Raising a lower bound a few operators at a time: the π electrons of borole with its C4–H9 bond stretched to 1.50 Å

Borole (C₄H₅B, SMILES B1C=CC=C1, with its heavy atoms numbered from the left), with its C4–H9 bond stretched from 1.08 to 1.50 Å. Bond lengths in Å: C2–C3, C4–C5 1.34. We keep 4 electrons in 5 atom-centred combinations of RHF/6-31G orbitals, and freeze the other 30. They are 1 = p(B), 2 = p(C2), 3 = p(C3), 4 = p(C4), 5 = p(C5).

Let a_p and b_p remove an up and a down electron from orbital p, and E_pq = a_p†a_q + b_p†b_q. Then H = Σ h_pq E_pq + ½ Σ (pq|rs) (E_pq E_rs − δ_qr E_ps) is defined by these rounded integrals, with h_pq = h_qp and (pq|rs) = (qp|rs) = (rs|pq). Any others are set to zero. That can drop small repulsion integrals. With that and the rounding, this H is only a model of the active space. Energies are in millihartree.
h11 = −833, h22 = −1082, h33 = −1174, h44 = −1174, h55 = −1085, h12 = −106, h13 = −5, h14 = −5, h15 = −107, h23 = −144, h25 = −2, h34 = −113, h45 = −144
(11|11) = 504, (11|22) = 285, (11|33) = 204, (11|44) = 204, (11|55) = 285, (22|22) = 622, (22|33) = 332, (22|44) = 209, (22|55) = 200, (33|33) = 628, (33|44) = 307, (33|55) = 209, (44|44) = 630, (44|55) = 332, (55|55) = 622
(12|12) = 4, (15|15) = 4, (23|23) = 6, (34|34) = 3, (45|45) = 6
(11|12) = −4, (11|15) = −4, (11|23) = −2, (11|24) = 2, (11|35) = 2, (11|45) = −2, (22|12) = −7, (22|13) = 2, (22|15) = −3, (22|23) = −12, (22|24) = 3, (22|25) = 5, (22|34) = −2, (33|13) = −2, (33|14) = 2, (33|23) = −13, (33|24) = 2, (33|25) = 2, (33|34) = −5, (33|35) = 3, (33|45) = −3, (44|13) = 2, (44|14) = −2, (44|23) = −3, (44|24) = 3, (44|25) = 2, (44|34) = −5, (44|35) = 2, (44|45) = −12, (55|12) = −3, (55|14) = 2, (55|15) = −7, (55|25) = 5, (55|34) = −2, (55|35) = 3, (55|45) = −12

E₀ is the lowest energy of this finite-basis H for 4 electrons with total spin 0. ⟨H⟩ is linear in the moments γ_pq = ⟨E_pq⟩ and Γ(pq|rs) = ⟨E_pq E_rs⟩ − δ_qr γ_ps, the spin-free one- and two-electron reduced density matrices (RDMs). As H is real, we can take the state to be real, with γ_pq = γ_qp and Γ(pq|rs) = Γ(rs|pq) = Γ(qp|sr). Minimizing ⟨H⟩ over all values of the moments that meet a chosen set of necessary conditions is a semidefinite program, and gives a lower bound (the variational 2-RDM method, or bootstrap).

Our operators are the excitations E_pq, the triplet excitations M_pq = √6 b_p†a_q, the singlet pairs S_pq = b_q a_p + b_p a_q, the triplet pairs T_pq = √6 a_q a_p, the hole pairs S† and T†, and c_p = √2 a_p and c†. The square roots only clear fractions. Averaging a state over all directions of its spin leaves γ and Γ unchanged, so we always do so, for trial states too. Then γ and Γ determine the averages of our operators' products. Normal ordering gives
⟨E_pq†E_rs⟩ = δ_pr γ_qs + Γ(qp|rs)
⟨S_pq†S_rs⟩ = Γ(pr|qs) + Γ(ps|qr)
⟨T_pq†T_rs⟩ = Γ(pr|qs) − Γ(ps|qr)

The N-representability conditions that we impose are:
- Sum rules, two for the number of electrons and one for the total spin: Σ γ_pp = 4, Σ_r Γ(pq|rr) = 3γ_pq and Σ_r Γ(pr|rq) = 0.
- Box bounds: 0 ≤ γ_pp ≤ 2, 0 ≤ Γ(pp|qq) ≤ 4, and any other γ is within ±1 and Γ within ±2.
- ⟨A†A⟩ ≥ 0 for each single operator A above.
- The square O†O has ⟨O†O⟩ ≥ 0 for every real combination O of the operators in a chosen basis, so that their moment matrix ⟨A†B⟩ is positive semidefinite. It has a block for each type of operator, and the constant 1 counts as type E. Complete blocks give the P (S, T), Q (S†, T†) and G (E, M) conditions.

This H is small enough to diagonalize, so we do that first. To make a trial state, we take the main kets of the exact lowest state, and optimize and round their amplitudes. This trial state, which we don't normalize, gives an upper bound. In its kets, pq creates the singlet pair a_p†b_q† + a_q†b_p†, and pp creates a_p†b_p†.
ψ = 50|23 45⟩ + 37|22 45⟩ + 37|23 55⟩ + 32|33 45⟩ + 31|23 44⟩ + 25|33 55⟩ + 24|22 44⟩ + 23|22 55⟩ + 17|33 44⟩ + 15|14 23⟩ + 14|13 45⟩ + 12|15 23⟩ − 12|25 33⟩ − 12|25 44⟩ + 11|12 45⟩ + 9|13 55⟩ + 9|14 22⟩ + 8|13 44⟩ + 8|14 33⟩ + 8|22 35⟩ + 8|24 55⟩ + 6|12 55⟩ + 6|15 22⟩ − 6|24 33⟩ − 6|25 34⟩ − 6|35 44⟩ + 5|15 33⟩ + 5|34 55⟩ + 4|12 44⟩ + 4|22 34⟩ − 3|11 34⟩ − 3|12 33⟩ + 3|12 35⟩ + 3|15 24⟩ − 3|15 44⟩
Its energy is U ≈ −3414.672, and its correlation energy, counted from the determinant of its most occupied natural orbitals, is 58. The orbitals hold 0.13, 1.00, 0.95, 0.93 and 1.00 electrons, each rounded separately. By the gap we mean U minus the lower bound, and by a gain or loss a rise or fall of the lower bound. We also solve with complete blocks beforehand, and use that bound and E₀ to judge our progress and decide when to stop.

We start from an empty basis, and add 58 operators by a quick search that, after each solve, takes the candidate with the highest estimated gain per operator. That gives this basis:
Complete blocks: c, c†
Block E: 1, E22, E23, E24, E25, E32, E33, E42, E44, E45, E53, E54, E55
Block M: M54, M55
Block S: all but S24
Block S†: all but S11†, S14† and S24†
Block T: all but T13, T14 and T34
The bound is then −3451.2.

At each step we look for single operators or small groups that would rule out the current minimizer, and shortlist them, mainly by cheap estimates that use ψ. We try each candidate by solving again, and keep the one that raises the bound most per operator. Those that we show or work through are picked afterwards: the winner, and a sample that favours large gains and violations. Choices are made before rounding, and ties or very near ties are broken arbitrarily. Gains, losses and computed bounds follow from the rounded gaps, so a very small gain or loss shows as zero. Moments, matrix entries, weights and other diagnostics are each rounded from unrounded values, so they can disagree in the last digits, or show as zero when small. Numbers are computed in floating point unless they are called proved. Proved bounds are rounded outwards, and the windows between them come from the printed numbers, as do percentages. By the minimizer we mean the optimal moments, taken near their analytic centre if they aren't unique.

The dual solution is a certificate: it writes ⟨H⟩ as the bound plus nonnegative terms, such as weighted squares. A term's slack is its value in ψ, so the slacks add up to the gap and show where the bound, or ψ, falls short. In a tight certificate, an operator's square can therefore have a large weight only if the operator nearly annihilates ψ. A certificate's split into squares isn't unique, so squares that we quote in different places can come from different splits.

Step 1. The gap is 36.5. We try 26 candidates, and show 12.
(a) The minimizer has Γ(12|33) = 0.29 (0.13 in ψ; coefficient 0 in ⟨H⟩) and Γ(13|32) = 0.06 (0.18 in ψ; coefficient 0 in ⟨H⟩). For A = T23, B = T13 and C = T12,
⟨A†A⟩ = Γ(22|33) − Γ(23|32) = 0.03
⟨A†B⟩ = Γ(12|33) − Γ(13|32) = 0.23, ⟨B†B⟩ = Γ(11|33) − Γ(13|31) = 0.26
⟨A†C⟩ = Γ(12|23) − Γ(13|22) = −0.05, ⟨B†C⟩ = Γ(11|23) − Γ(12|31) = 0.21, ⟨C†C⟩ = Γ(11|22) − Γ(12|21) = 0.12
So O = A − 0.8B + 0.7C has ⟨O†O⟩ = −0.42, against 0.071 in ψ.
Adding T13 gains 1.1.
(b) The minimizer has Γ(25|43) = −0.28 (−0.44 in ψ; coefficient 0 in ⟨H⟩) and Γ(15|44) = 0.39 (0.14 in ψ; coefficient 0 in ⟨H⟩). For A = S24, B = S14, C = S35 and D = S45,
⟨A†A⟩ = Γ(22|44) + Γ(24|42) = 0.32
⟨A†B⟩ = Γ(12|44) + Γ(14|42) = 0.22, ⟨B†B⟩ = Γ(11|44) + Γ(14|41) = 0.18
⟨A†C⟩ = Γ(23|45) + Γ(25|43) = 0.41, ⟨B†C⟩ = Γ(13|45) + Γ(15|43) = 0.09, ⟨C†C⟩ = Γ(33|55) + Γ(35|53) = 0.36
⟨A†D⟩ = Γ(24|45) + Γ(25|44) = −0.23, ⟨B†D⟩ = Γ(14|45) + Γ(15|44) = 0.47, ⟨C†D⟩ = Γ(34|55) + Γ(35|54) = 0.20, ⟨D†D⟩ = Γ(44|55) + Γ(45|54) = 1.23
So O = A − 0.9B − 0.7C + 0.5D has ⟨O†O⟩ = −0.70, against 0.088 in ψ.
Adding S24 gains 8.4.
Gains from other candidates: E15 → 0.7; E31 → 0.3; E34 → 1.5; E51 → 0.0; E52 → 2.4; M51 and M52 → 2.8; S11† → 2.4; S14† → 1.8; T13 and T14 → 8.6; T34 → 2.3.
We keep S24, which takes a singlet pair from p(C2) and p(C4). The operator S24 − S34 takes an electron from the antibonding combination of p(C2) and p(C3), φ2 − φ3 (where φ_p is orbital p), which holds only 0.11 electrons. So its square averages to only 0.11 in ψ, against 0.41 for S24 alone. The new certificate has S24 in the square of S14 − 0.76 S24 − 0.43 S45 + 0.39 S34 + …, with weight 36.

In tables, O combines the new operators, and perhaps some already in the basis, so that its square has a negative average at the minimizer.

Step 2. The gap is 28.10. We try 24 candidates, and show 7.
Slack in each block or other part of the certificate, leaving out any that rounds to zero: E 9.3, S 8.4, S† 4.6, T 1.4, c† 4.4.
Terms with most slack, taking at most one from each block: the square of c4† + 0.92 c3† + 0.81 c5† + 0.73 c2† + … with weight 16 has 4.4; the square of E22 − 0.81 E55 + 0.41 E33 − 0.39 + … with weight 55 has 4.1; the square of S14 + 0.89 S15 − 0.86 S44 − 0.73 S24 + … with weight 18 has 3.1.
The off-diagonal moments that lower the minimizer's energy most, relative to ψ, are γ34 = 0.29 (0.19 in ψ; coefficient −226 in ⟨H⟩, counting every term with this moment), γ15 = 0.30 (0.23 in ψ; coefficient −214 in ⟨H⟩) and γ12 = 0.26 (0.21 in ψ; coefficient −212 in ⟨H⟩).
The minimizer has Γ(15|44) = 0.35 (0.14 in ψ; coefficient 0 in ⟨H⟩), Γ(14|45) = 0.06 (0.19 in ψ; coefficient 0 in ⟨H⟩), Γ(11|44) = 0.17, Γ(14|41) = −0.01, Γ(44|55) = 0.65 and Γ(45|54) = 0.59. For O = T45 + 0.8 T14,
⟨O†O⟩ = [Γ(44|55) − Γ(45|54)] + 0.64[Γ(11|44) − Γ(14|41)] + 1.6[Γ(14|45) − Γ(15|44)] = 0.06 + 0.12 − 0.46 = −0.28, against 0.20 in ψ.
Adding T14 gains 0.11.
Other candidates:
add | O | ⟨O†O⟩ | in ψ | gain
E43 | E22 − E44 + 0.8 E53 + 0.7 E43 − 0.6 E54 + 0.4 E32 | −0.15 | 0.36 | 2.76
S11†, S14†, S24† | S44† + 0.7 S24† + 0.7 S34† + 0.5 S14† + 0.5 S45† + 0.1 S11† | −0.40 | 0.11 | 8.65
S24† | S44† + 0.8 S24† + 0.6 S34† + 0.6 S45† + 0.4 S25† | −0.18 | 0.14 | 5.04
T13, T14, T34 | T13 − T14 + 0.6 T34 | −1.0 | 0.08 | 13.84
T34 | T15 + 0.6 T34 − 0.6 T35 | −0.22 | 0.10 | 2.26
T15†, T35†, T45† | T45† + 0.4 T15† + 0.4 T35† | −0.19 | 0.16 | 2.07
We keep S24†, which puts a singlet pair into p(C2) and p(C4). To see why S24† and S25† go together, note that S24†|23 55⟩ = −S25†|23 45⟩. These kets have amplitudes 37 and 50 in ψ, so they cancel in S24† + 0.74 S25†. Its square averages to 0.18 in ψ, against 0.48 for S24† alone. The new certificate has S24† in the square of S44† + S22† − 0.84 S33† + 0.78 S24† + 0.44 S25† + …, with weight 14.

Step 3. The gap is 23.06. We try 23 candidates, and show 9.
The minimizer has Γ(24|53) = −0.19 (−0.33 in ψ; coefficient 0 in ⟨H⟩) and Γ(24|52) = −0.47 (−0.43 in ψ; coefficient 0 in ⟨H⟩). For A = E52, B = E42, C = E53 and D = E54,
⟨A†A⟩ = γ22 + Γ(25|52) = 0.697
⟨A†B⟩ = Γ(24|52) = −0.467, ⟨B†B⟩ = γ22 + Γ(24|42) = 0.36
⟨A†C⟩ = γ23 + Γ(25|53) = 0.389, ⟨B†C⟩ = Γ(24|53) = −0.191, ⟨C†C⟩ = γ33 + Γ(35|53) = 0.30
⟨A†D⟩ = γ24 + Γ(25|54) = −0.24, ⟨B†D⟩ = Γ(24|54) = 0.00, ⟨C†D⟩ = γ34 + Γ(35|54) = 0.18, ⟨D†D⟩ = γ44 + Γ(45|54) = 1.49
So O = A + 0.8B − 0.8C + 0.3D has ⟨O†O⟩ = −0.10, against 0.20 in ψ.
Adding E52 gains 2.49.
Other candidates:
add | O | ⟨O†O⟩ | in ψ | gain
E43 | E22 − E44 + 0.9 E53 + 0.7 E43 − 0.6 E54 + 0.4 E32 | −0.12 | 0.39 | 2.42
M51, M52 | M51 − 0.5 M52 − 0.5 M55 + 0.36 M54 | −0.018 | 0.047 | 0.09
S11† | S55† − 0.9 S44† + 0.7 S15† − 0.7 S34† − 0.4 S24† + 0.14 S11† | −0.035 | 0.066 | 0.82
S11†, S14† | S44† + 0.9 S34† + 0.8 S14† + 0.8 S24† − 0.8 S55† + 0.1 S11† | −0.24 | 0.17 | 3.61
T13 | T23 − 0.7 T13 − 0.2 T35 | −0.23 | 0.051 | 0.19
T13, T14, T34 | T14 + 0.9 T45 − 0.8 T13 − 0.7 T34 | −1.5 | 0.09 | 9.21
T14 | T45 + 0.8 T14 | −0.24 | 0.20 | 0.00
T34 | T12 + 0.7 T24 − 0.7 T34 | −0.31 | 0.12 | 3.56
We keep T34, which takes a triplet pair from p(C3) and p(C4). The new certificate has T34 in the square of T23 + 0.62 T45 − 0.56 T34 + 0.16 T35 + …, with weight 29, and its cross terms with T34 supply −5.2 of the coefficient −6 of Γ(33|45) in ⟨H⟩.

Step 4. The gap is 19.50. We try 22 candidates, and show 9.
Terms with most slack: the square of E22 − 0.91 E55 − 0.55 E44 + 0.74 + … with weight 46 has 4.2; the square of S33† − 0.94 S44† − 0.59 S45† − 0.54 S24† + … with weight 25 has 2.9.
(a) The minimizer has Γ(15|44) = 0.34 (0.14 in ψ; coefficient 0 in ⟨H⟩) and Γ(14|45) = 0.08 (0.19 in ψ; coefficient 0 in ⟨H⟩). For A = T45, B = T14 and C = T34,
⟨A†A⟩ = Γ(44|55) − Γ(45|54) = 0.07
⟨A†B⟩ = Γ(14|45) − Γ(15|44) = −0.26, ⟨B†B⟩ = Γ(11|44) − Γ(14|41) = 0.14
⟨A†C⟩ = Γ(34|45) − Γ(35|44) = 0.24, ⟨B†C⟩ = Γ(13|44) − Γ(14|43) = 0.28, ⟨C†C⟩ = Γ(33|44) − Γ(34|43) = 0.97
So O = A + 0.9B − 0.4C has ⟨O†O⟩ = −0.52, against 0.033 in ψ.
Adding T14 gains 0.08.
(b) The minimizer has Γ(15|44) = 0.34 (0.14 in ψ; coefficient 0 in ⟨H⟩) and Γ(11|34) = 0.16 (−0.01 in ψ; coefficient 0 in ⟨H⟩). For A = T14, B = T13, C = T45 and D = T34,
⟨A†A⟩ = Γ(11|44) − Γ(14|41) = 0.14
⟨A†B⟩ = Γ(11|34) − Γ(13|41) = 0.26, ⟨B†B⟩ = Γ(11|33) − Γ(13|31) = 0.22
⟨A†C⟩ = Γ(14|45) − Γ(15|44) = −0.26, ⟨B†C⟩ = Γ(14|35) − Γ(15|34) = 0, ⟨C†C⟩ = Γ(44|55) − Γ(45|54) = 0.07
⟨A†D⟩ = Γ(13|44) − Γ(14|43) = 0.28, ⟨B†D⟩ = Γ(13|34) − Γ(14|33) = −0.41, ⟨C†D⟩ = Γ(34|45) − Γ(35|44) = 0.24, ⟨D†D⟩ = Γ(33|44) − Γ(34|43) = 0.97
So O = A − 0.8B + 0.8C − 0.6D has ⟨O†O⟩ = −1.1, against 0.07 in ψ.
Adding T13 and T14 gains 5.65, and separately they gain 0.25 and 0.08.
Gains from other candidates: E21 → 0.33; E34 → 0.76; E35 → 2.60; E52 → 2.74; S14† → 2.19; T13 → 0.25; T12†, T23† and T24† → 0.81.
We keep T13 and T14. Note that T13|14 23⟩ = −T35|23 45⟩. These kets have amplitudes 15 and 50 in ψ, so they cancel in T13 + 0.3 T35. Its square averages to 0.0095 in ψ, against 0.091 for T13 alone. The new certificate has T13 in the square of T13 − 0.48 T14 − 0.31 T23 + 0.3 T35 − 0.05 T12 + …, with weight 29, and its cross terms with T13 supply −2.8 of the coefficient −4 of Γ(11|23) in ⟨H⟩.

Step 5. The gap is 13.85. We try 22 candidates, and show 5.
Terms with most slack: the square of S22† + 0.99 S23† − 0.65 S44† − 0.6 S45† + … with weight 21 has 1.6; the square of T12 − 0.92 T15 + 0.81 T13 − 0.55 T14 + … with weight 17 has 1.5; the square of S15 + 0.99 S14 − 0.68 S24 − 0.46 S55 + … with weight 20 has 1.5.
Off the diagonal, the energy is lowered most by γ34 = 0.23 (0.19 in ψ; coefficient −226 in ⟨H⟩), γ15 = 0.26 (0.23 in ψ; coefficient −214 in ⟨H⟩) and γ12 = 0.25 (0.21 in ψ; coefficient −212 in ⟨H⟩).
add | O | ⟨O†O⟩ | in ψ | gain
E12, E41 | E41 − 0.63 E55 − 0.6 E45 + 0.56 E22 + 0.37 E32 + 0.2 E12 | −0.013 | 0.082 | 3.06
E15 | (no short one found with round coefficients and a sizeable violation) | – | – | 1.93
E21 | E21 − 0.7 E22 + 0.5 E55 − 0.4 E25 − 0.4 E33 + 0.3 E45 | −0.048 | 0.058 | 1.52
S11†, S14† | S44† + 0.9 S34† + 0.8 S24† − 0.8 S55† + 0.7 S14† + 0.1 S11† | −0.13 | 0.14 | 1.51
S14† | S24† + S44† − 0.9 S55† + 0.8 S34† + 0.7 S14† + 0.3 S25† | −0.16 | 0.15 | 1.14
We keep E15, which moves an electron from p(C5) to p(B).

Step 6. The gap is 11.92. We try 22 candidates, and show 6.
add | O | ⟨O†O⟩ | in ψ | gain
E21 | E21 − 0.6 E22 − 0.4 E25 + 0.4 E55 − 0.3 E33 + 0.2 E45 | −0.034 | 0.035 | 1.67
E31 | E31 − 0.9 E33 + 0.6 E55 − 0.4 E22 + 0.4 E45 + 0.2 E15 | −0.033 | 0.069 | 1.42
E41 | E41 − 0.5 E55 − 0.4 E45 − 0.3 E42 + 0.2 E54 + 0.4 | −0.0070 | 0.010 | 0.52
M21, M25, M33 | M21 − 0.3 M25 + 0.3 M33 | −0.012 | 0.031 | 0.18
S11†, S14† | S44† + 0.9 S34† + 0.8 S24† − 0.8 S55† + 0.7 S14† + 0.1 S11† | −0.15 | 0.14 | 1.46
S14† | S44† + 0.9 S34† + 0.8 S24† − 0.8 S55† + 0.7 S14† | −0.12 | 0.16 | 1.09
We keep E21, which moves an electron from p(B) to p(C2). The new certificate has E21 in the square of E55 + 0.87 E21 − 0.64 E22 − 0.98 + …, with weight 45, and its cross terms with E21 supply −127 of the coefficient −212 of γ12 in ⟨H⟩.

Step 7. The gap is 10.25. We try 22 candidates, and show 7.
Terms with most slack: the square of E44 + 0.86 E33 + 0.73 E55 − 2.04 + … with weight 75 has 1.4; the square of S45† + 0.92 S44† − 0.81 S23† − 0.75 S33† + … with weight 15 has 1.1; the square of T15 + 0.93 T45 − 0.62 T25 − 0.39 T13 + … with weight 26 has 1.1.
Off the diagonal, the energy is lowered most by γ34 = 0.23 (0.19 in ψ; coefficient −226 in ⟨H⟩), γ15 = 0.251 (0.227 in ψ; coefficient −214 in ⟨H⟩), γ12 = 0.232 (0.210 in ψ; coefficient −212 in ⟨H⟩) and γ14 = 0.266 (0.234 in ψ; coefficient −10 in ⟨H⟩).
add | O | ⟨O†O⟩ | in ψ | gain
E12, E34, E35 | E24 − 0.9 E35 + 0.8 E34 − 0.6 E25 − 0.3 E22 − 0.03 E12 | −0.036 | 0.094 | 1.61
E14, E34, E35 | E24 + 0.8 E34 − 0.7 E35 − 0.5 E25 − 0.3 E22 + 0.1 E14 | −0.034 | 0.063 | 2.24
E34, E35 | E24 − E35 + 0.9 E34 − 0.6 E25 − 0.3 E22 − 0.1 E32 | −0.059 | 0.087 | 1.28
E52 | E52 − 0.8 E53 + 0.6 E42 − 0.36 E22 + 0.36 E54 + 0.3 E44 | −0.0029 | 0.12 | 0.25
M23, M31, M45 | M31 + M55 − 0.9 M54 + 0.8 M45 + 0.7 M23 | −0.034 | 0.21 | 0.01
S11† | S55† − 0.9 S44† + 0.6 S15† − 0.5 S34† − 0.2 S24† + 0.1 S11† | −0.0095 | 0.034 | 0.39
S14† | S44† + 0.6 S45† + 0.5 S34† + 0.3 S14† + 0.3 S24† | −0.029 | 0.028 | 0.56
We keep E14, E34 and E35. The operator E14 − E15 takes an electron from the antibonding combination of p(C4) and p(C5), φ4 − φ5, which holds only 0.12 electrons. So its square averages to only 0.23 in ψ, against 1.0 for E14 alone.

Step 8. The gap is 8.01. We try 13 candidates, and show 4.
Slack by part: E 2.2, S 2.2, S† 1.8, T 1.8.
add | O | ⟨O†O⟩ | in ψ | gain
E31 | E31 + 0.4 E24 − 0.3 E32 + 0.1 E14 − 0.1 E22 + 0.1 E44 | −0.0075 | 0.031 | 0.31
E43 | (no short one found with round coefficients and a sizeable violation) | – | – | 0.44
M32, M51, M52 | M51 − 0.54 M55 − 0.44 M52 + 0.4 M54 + 0.1 M32 | −0.0026 | 0.025 | 0.00
S11† | S22† + 0.6 S23† + 0.5 S12† + 0.17 S13† + 0.1 S11† + 0.1 S35† | −0.0089 | 0.0089 | 0.18
We keep E43, which moves an electron from p(C3) to p(C4). The operator E43 − E42 takes an electron from the antibonding combination of p(C3) and p(C2), φ3 − φ2, which holds only 0.11 electrons. So its square averages to only 0.15 in ψ, against 0.60 for E43 alone. The new certificate has E43 in the square of E44 + 0.54 E55 − 0.25 E43 + 0.16 E42 − 1.11 + …, with weight 78.

Step 9. The gap is 7.57. We try 12 candidates, and show 4.
Off the diagonal, the energy is lowered most by γ12 = 0.245 (0.210 in ψ; coefficient −212 in ⟨H⟩), γ34 = 0.207 (0.188 in ψ; coefficient −226 in ⟨H⟩) and γ15 = 0.235 (0.227 in ψ; coefficient −214 in ⟨H⟩).
add | O | ⟨O†O⟩ | in ψ | gain
E31 | E31 + 0.6 E24 − 0.3 E32 − 0.2 E25 + 0.1 E14 − 0.1 E22 | −0.012 | 0.045 | 0.34
E41 | (no short one found with round coefficients and a sizeable violation) | – | – | 0.47
S11† | S22† + 0.6 S23† + 0.5 S12† + 0.18 S13† + 0.14 S35† + 0.1 S11† | −0.012 | 0.0091 | 0.27
S11†, S14† | S22† + 0.6 S23† + 0.4 S12† + 0.1 S24† + 0.06 S11† + 0.03 S14† | −0.0084 | 0.014 | 0.60
We keep E41, which moves an electron from p(B) to p(C4).

Step 10. The gap is 7.10. We try 15 candidates, and show 5.
Terms with most slack: the square of E44 + 0.81 E55 − 0.56 E22 − 1.71 + … with weight 100 has 1.4; the square of T15 + 0.97 T45 − 0.63 T25 − 0.38 T12 + … with weight 27 has 0.9.
add | O | ⟨O†O⟩ | in ψ | gain
E12 | (no short one found with round coefficients and a sizeable violation) | – | – | 0.62
E31 | E31 − 0.5 E35 − 0.36 E32 − 0.19 E25 − 0.14 E22 + 0.13 E55 | −0.0039 | 0.0073 | 0.58
M22, M31, M35 | M31 − 0.4 M54 − 0.27 M35 + 0.26 M22 + 0.24 M55 | −0.0044 | 0.033 | 0.01
S11† | S22† + 0.6 S23† + 0.5 S12† + 0.14 S13† + 0.1 S11† + 0.1 S35† | −0.010 | 0.010 | 0.21
S11†, S14† | S45† + S55† + 0.56 S15† + 0.52 S44† + 0.3 S14† + 0.12 S11† | −0.015 | 0.016 | 0.83
We keep E12, which moves an electron from p(C2) to p(B).

Step 11. The gap is 6.48. We try 13 candidates, and show 6.
add | O | ⟨O†O⟩ | in ψ | gain
E13 | (no short one found with round coefficients and a sizeable violation) | – | – | 0.59
E31 | E31 − 0.35 E35 − 0.3 E32 + 0.2 E42 + 0.2 E53 + 0.09 E12 | −0.0029 | 0.014 | 0.46
M21, M31, M45 | M31 + 0.9 M21 − 0.6 M54 + 0.5 M55 + 0.3 M45 | −0.0069 | 0.074 | 0.00
M22, M31, M35 | M31 − 0.37 M54 − 0.3 M35 + 0.26 M22 + 0.24 M55 | −0.0033 | 0.032 | 0.00
S11† | S22† + 0.87 S23† + 0.45 S12† + 0.4 S33† + 0.17 S13† + 0.08 S11† | −0.0022 | 0.0093 | 0.09
S11†, S14† | S55† + 0.9 S45† + 0.6 S15† + 0.5 S44† + 0.3 S14† + 0.1 S11† | −0.013 | 0.016 | 0.57
We keep E13, which moves an electron from p(C3) to p(B). The operator E13 − E12 takes an electron from the antibonding combination of p(C3) and p(C2), φ3 − φ2, which holds only 0.11 electrons. So its square averages to only 0.22 in ψ, against 1.0 for E13 alone.

Step 12. The gap is 5.89. We try 9 candidates, and show 4.
add | O | ⟨O†O⟩ | in ψ | gain
E31 | E31 − 0.34 E35 − 0.3 E32 + 0.23 E42 + 0.2 E53 + 0.08 E12 | −0.0021 | 0.014 | 0.25
M21, M31, M45 | M31 + 0.8 M21 − 0.5 M54 + 0.5 M55 + 0.34 M45 | −0.0078 | 0.057 | 0.01
S11†, S14† | S55† + 0.9 S45† + 0.6 S15† + 0.5 S44† + 0.3 S14† + 0.1 S11† | −0.017 | 0.016 | 0.52
S14† | S45† + 0.95 S44† + 0.6 S55† + 0.2 S15† + 0.2 S34† + 0.19 S14† | −0.0042 | 0.020 | 0.21
We keep S11† and S14†.

Step 13. The gap is 5.37. We try 7 candidates, and show 2.
Off the diagonal, the energy is lowered most by γ34 = 0.209 (0.188 in ψ; coefficient −226 in ⟨H⟩), γ12 = 0.227 (0.210 in ψ; coefficient −212 in ⟨H⟩) and γ15 = 0.235 (0.227 in ψ; coefficient −214 in ⟨H⟩).
add | O | ⟨O†O⟩ | in ψ | gain
E31 | (no short one found with round coefficients and a sizeable violation) | – | – | 0.22
M32, M51, M52 | M51 − 0.5 M55 − 0.4 M52 + 0.34 M54 + 0.1 M32 | −0.0015 | 0.019 | 0.01
We keep E31, which moves an electron from p(B) to p(C3).

Step 14. The gap is 5.15. We try 3 candidates, and show 2.
Slack by part: E 1.7, S 1.6, S† 0.4, T 1.5.
Gains from some candidates: E51 → 0.06; E52 → 0.09.
We keep E52, which moves an electron from p(C2) to p(C5).

With 18 operators added, the bound is −3419.73 and the gap is 5.06. We stop here, because little is left to gain in this way.

Gains from completing one block: E → 0.10; M → 1.01; T† → 0.00.
Completing every block, which gives all of P, Q and G, would leave a gap of 3.98. Adding the T1 and T2 conditions as well, ⟨O†O + OO†⟩ ≥ 0 for every cubic O, would leave 2.582.

To see which of the first 13 choices still matter, we take each out of the final basis in turn:
operators | gain when added | loss if removed now
S24 | 8.4 | 0.35
S24† | 5.04 | 0.09
T34 | 3.56 | 0.37
T13, T14 | 5.65 | 0.29
E15 | 1.93 | 0.36
E21 | 1.67 | 0.33
E14, E34, E35 | 2.24 | 1.15
E43 | 0.44 | 0.55
E41 | 0.47 | 0.74
E12 | 0.62 | 0.33
E13 | 0.59 | 0.37
S11†, S14† | 0.52 | 0.44
E31 | 0.22 | 0.15

The sum-of-squares certificate for the conditions that we chose, rounded to rational numbers and verified in exact arithmetic, proves E₀ ≥ −3419.74. These are some of its main squares:
weight | operator | slack
134 | E44 − 0.44 E41 + 0.35 E54 − 0.83 + … | 0.4
114 | E33 + 0.39 E23 − 0.27 E32 − 0.7 + … | 0.4
95 | E55 − 0.72 E22 − 0.38 E54 + 0.37 E45 + … | 0.5
35 | S33 − 0.75 S23 − 0.32 S34 + 0.2 S22 + … | 0.1
33 | S44 − 0.91 S45 + 0.65 S14 − 0.33 S34 + … | 0.1
15 | S45† + 0.84 S44† + 0.75 S55† + 0.44 S15† + … | 0.2
The operator E55 − E54 takes an electron from the antibonding combination of p(C5) and p(C4), φ5 − φ4, which holds only 0.12 electrons. So its square averages to only 0.26 in ψ, against 1.3 for E55 alone.

With the trial state, we have proved −3419.74 ≤ E₀ ≤ −3414.67, a window of 5.07, or 8.7% of ψ's correlation energy. Our earlier diagonalization gave E₀ ≈ −3417.25, so the lower bound is off by 2.49 and the upper by 2.58.